Frustrating spins 1 and 5/2 on a centred wheel with 5 spokes

Sites 1…5 have spin s = 5/2; site 6 has spin s = 1. H = Σ J Sᵢ·Sⱼ over 10 bonds:
J = 2 on 1–6, 2–6, 4–6, 5–6
J = 1 on 2–3, 3–4
J = x on 1–2, 1–5, 3–6, 4–5
As x rises from 0, bound the first point x* at which the ground state's total spin changes.

Bounds are rounded outwards (lower ones down, upper ones up), and the intercepts and slopes of the states' lines are rounded up. Percentages come from the printed bounds.

Write H = A + xB. For x ≤ 0, Lieb–Mattis applies to the sublattices {1,2,4,5} and {3,6}, of spins 4×5/2 = 10 and 5/2 + 1 = 7/2, so S = 13/2. Let E be the lowest energy with S = 13/2, and F that of the other 13 sectors. Certified diagonalization (0.1 s) gives, at x = 0:
S | multiplets | energy ≥ | slope ⟨B⟩ ≤
5/2 | 315 | −28.835 | −2.929
7/2 | 346 | −30.726 | 1.409
9/2 | 335 | −32.649 | 6.755
11/2 | 294 | −34.590 | 13.106
13/2 | 235 | −36.545 | 20.462
15/2 | 170 | −33.019 | 19.381
17/2 | 111 | −28.637 | 18.541
19/2 | 65 | −23.324 | 17.883
The 6 sectors left out have energy ≥ −27.001.

Split B into solvable pieces, with S(…) summing spins:
  0.5 S₁·S(2,5) ≥ −0.5×(5/2)×(5 + 1) = −7.5; likewise S₅·S(1,4)
  0.5 S₁·S₂ ≥ −0.5×(5/2)×(5/2 + 1) = −4.375; likewise S₄·S₅
  S₃·S₆ ≥ −1×(5/2 + 1) = −3.5
Pairs in several pieces get their full J: 2×0.5 = 1 on 1–2, 1–5 (and pairs equivalent by symmetry). So B ≥ −2×7.5 − 2×4.375 − 3.5 = −27.25. By Weyl, F ≥ −34.59 − 27.25x while E's state at x = 0 gives E ≤ −36.544 + 20.462x, so x* ≥ 1.954/47.712 ≥ 0.0409.

E and F are concave, so they lie above their chords and below their states' lines ⟨A⟩ + x⟨B⟩. The spin holds while one of E's lines is under F's chords, and has changed once one of F's lines is under E's chords. A coarse scan first finds the spin changed at x = 0.5, so start there.
x = 0.5: E ≥ −26.795 with line −35.47 + 17.352x, and F ≥ −31.205 (S = 5/2) with line −28.258 − 5.891x.
  −36.544 + 20.462x minus F's chord is −1.954 at 0 and 4.892 at 0.5, so x* ≥ 0.5×1.954/6.846 ≥ 0.14.
  S = 11/2's line from x = 0, −34.589 + 13.106x, minus E's chord is 1.956 at 0 and −1.241 at 0.5, so x* ≤ 0.5×1.956/3.197 ≤ 0.31.
x = 0.2: E ≥ −32.496 with line −36.488 + 19.964x, and F ≥ −32.063 (S = 11/2) with line −34.507 + 12.227x.
  [0, 0.2] is safe: at worst, at 0.2, −32.495 < −32.063.
  −36.488 + 19.964x minus F's chord is −0.4322 at 0.2 and 4.699 at 0.5, so x* ≥ 0.2 + 0.3×0.4322/5.1312 ≥ 0.225.
  −34.507 + 12.227x minus E's chord is 0.4344 at 0.2 and −1.5985 at 0.5, so x* ≤ 0.2 + 0.3×0.4344/2.0329 ≤ 0.265.
x = 0.28: E ≥ −30.912 with line −36.402 + 19.613x, and F ≥ −31.097 (S = 11/2) with line −34.43 + 11.906x.
  −36.402 + 19.613x minus F's chord is −0.4164 at 0.2 and 0.18664 at 0.28, so x* ≥ 0.2 + 0.08×0.4164/0.60304 ≥ 0.2552.
  −34.43 + 11.906x minus E's chord is 0.4472 at 0.2 and −0.18432 at 0.28, so x* ≤ 0.2 + 0.08×0.4472/0.63152 ≤ 0.2567.
x = 0.256: E ≥ −31.3835 with line −36.4349 + 19.7325x, and F ≥ −31.3839 (S = 11/2) with line −34.4572 + 12.0052x.
  −36.4349 + 19.7325x minus F's chord is −0.4254 at 0.2 and 0.00052 at 0.256, so x* ≥ 0.2 + 0.056×0.4254/0.42592 ≥ 0.2559.
  −34.4572 + 12.0052x minus E's chord is 0.43984 at 0.2 and −0.0003688 at 0.256, so x* ≤ 0.2 + 0.056×0.43984/0.4402088 ≤ 0.2560.

So 0.2559 ≤ x* ≤ 0.2560. The width is 0.039% of the lower end, and Weyl's bound reached 16% of that end. To first order in x, S = 11/2 would cross at (−34.59 + 36.545)/(20.462 − 13.106) ≈ 0.266. Classical spins start to cant near 0.253. Further diagonalization finds a ground state with S = 11/2 at x = 0.257; S = 5/2 at x = 0.5; S = 1/2 at x = 1, 1.5, 2 and 3; S = 3/2 at x = 5 and 10.